A spin-4 Bose gas with collision energies 5, 0, 0, 3, 1: bounds for all particle numbers

N bosons of spin f = 4 share one spatial mode, so each has 9 states. With n_F the number of pairs of total spin F = 0, 2, 4, 6, 8,
H = 5 n₀ + 3 n₆ + n₈.
Bound the ground-state energy E_N for every N, and the energy per pair e = lim 2E_N/N².

Bounds are rounded outwards (lower ones down, upper ones up). Gaps and percentages come from the printed numbers.

The energy per pair is linear in the fractions x_F of pairs with each F, and any condensate bounds it from above. In one Zeeman state the x_F are squared Clebsch–Gordan coefficients, and the energies are about 1 for |4⟩, 1.933 for |3⟩, 1.194 for |2⟩, 1.028 for |1⟩ and 1.542 for |0⟩. The lowest has x = (0, 0, 0, 0, 1). Among all superpositions of two Zeeman states, the following have the two lowest interior minima. The state √p |4⟩ + √(1 − p) |−3⟩ has p² + (29/15) (1 − p)² + (366/715) p(1 − p), which is 29231/37895 ≤ 0.772 at p = 257/371. The state √p |4⟩ + √(1 − p) |−2⟩ has p² + (854/715) (1 − p)² + (210/143) p(1 − p), which is 66997/74217 ≤ 0.903 at p = 329/519. A search over all 9 amplitudes finds nothing below the best of these, so e ≤ 0.772, with x ≈ (0, 0.181, 0.208, 0.080, 0.531).

For k = 1, …, 8, the rank-k multipole's square, N + 2 Σ R_k(F) n_F with the 6j symbol R_k(F) = 9{4 4 F; 4 4 k}, isn't negative. So G_k = Σ R_k(F) x_F ≥ −1/(N − 1), which tends to 0. Minimizing over the x_F under such conditions bounds e from below. Start from e ≥ 0 at x₂ = 1, and each time impose the violated one that gains most. Bounds come from the unrounded minima.
1. G₄ = (2002 x₀ − 299 x₂ − 467 x₄ + 721 x₆ + 196 x₈)/2002 is −0.149 there. Imposing G₄ ≥ 0 gives e ≥ 0.604, at x₂ = 196/495 and x₈ = 299/495. In its place, G₁ (which was −0.85) would give 0.384, G₃ (which was −0.22) would give no gain and G₆ (which was −0.51) would give no gain.
2. G₆ = (2860 x₀ − 1469 x₂ + 1030 x₄ + 601 x₆ + 16 x₈)/2860 is −0.2 there. Imposing G₆ ≥ 0 gives e ≥ 0.668, at x₂ ≈ 0.141, x₄ ≈ 0.190 and x₈ ≈ 0.669.
All 8 now hold. As Σ x_F = 1,
5 x₀ + 3 x₆ + x₈ = 331/495 + (1666/495) G₄ + (32/99) G₆ + (106/165) x₀ + (41/39) x₆,
so for every N, (331/495) N(N − 1) − (166/45) N ≤ 2E_N ≤ (29231/37895) N(N − 1).

Unrounded, the best condensate has G₁ ≈ 0.17, G₂ ≈ 0.30, G₃ ≈ 0.18, G₄ ≈ 0.0053, G₅ ≈ 0.066, G₆ ≈ 0.0021, G₇ ≈ 0.13, G₈ ≈ 0.11. With its energy rounded up to 0.772, the excess of 0.104 over 0.668 comes from the certificate's terms (multiplier times value in the unrounded state), led by (41/39)·0.0802 for x₆ (81%) and (1666/495)·0.00526 for G₄ (17%). The other 2% is rounding and smaller terms.

Any q of the bosons have at least the q-particle ground energy, so that energy per pair also bounds e. It can be taken for the plain H, or after subtracting the best multiples of the G_k.
q | levels | e ≥, plain | e ≥, with G_k | gap | time
2 | 5 | 0.000 | 0.668 | 18% | <1 ms
3 | 13 | 0.000 | 0.668 | 18% | 90 ms
4 | 33 | 0.421 | 0.682 | 15% | 0.2 s
6 | 151 | 0.552 | 0.691 | 14% | 0.2 s
8 | 526 | 0.619 | 0.703 | 12% | 0.8 s
Gaps are shares of 61/45 − 0.772, the gain over the mean pair energy. So 0.703 ≤ e ≤ 0.772, with the lower bound from the row q = 8, whose own certificate isn't printed. With the energy capped at that upper bound, the linear program proves that the optimal condensate has x₀ ≤ 0.060 and a spin per boson, √(20 G₁), of at most 3.11.

At finite N, the bounds on E_N are:
N | ≥ (same certificate) | ≥ (linear program at this N) | ≤ (diagonalization) | ≤ (condensate)
6 | −1.1 | 3.5 | 8.3 | 11.6
8 | 3.9 | 8.2 | 17.4 | 21.6
9 | 7.4 | 11.2 | 23.0 | 27.8
12 | 22.0 | 24.6 | 44.4 | 51.0
16 | 50.7 | 50.7 | 84.1 | 92.6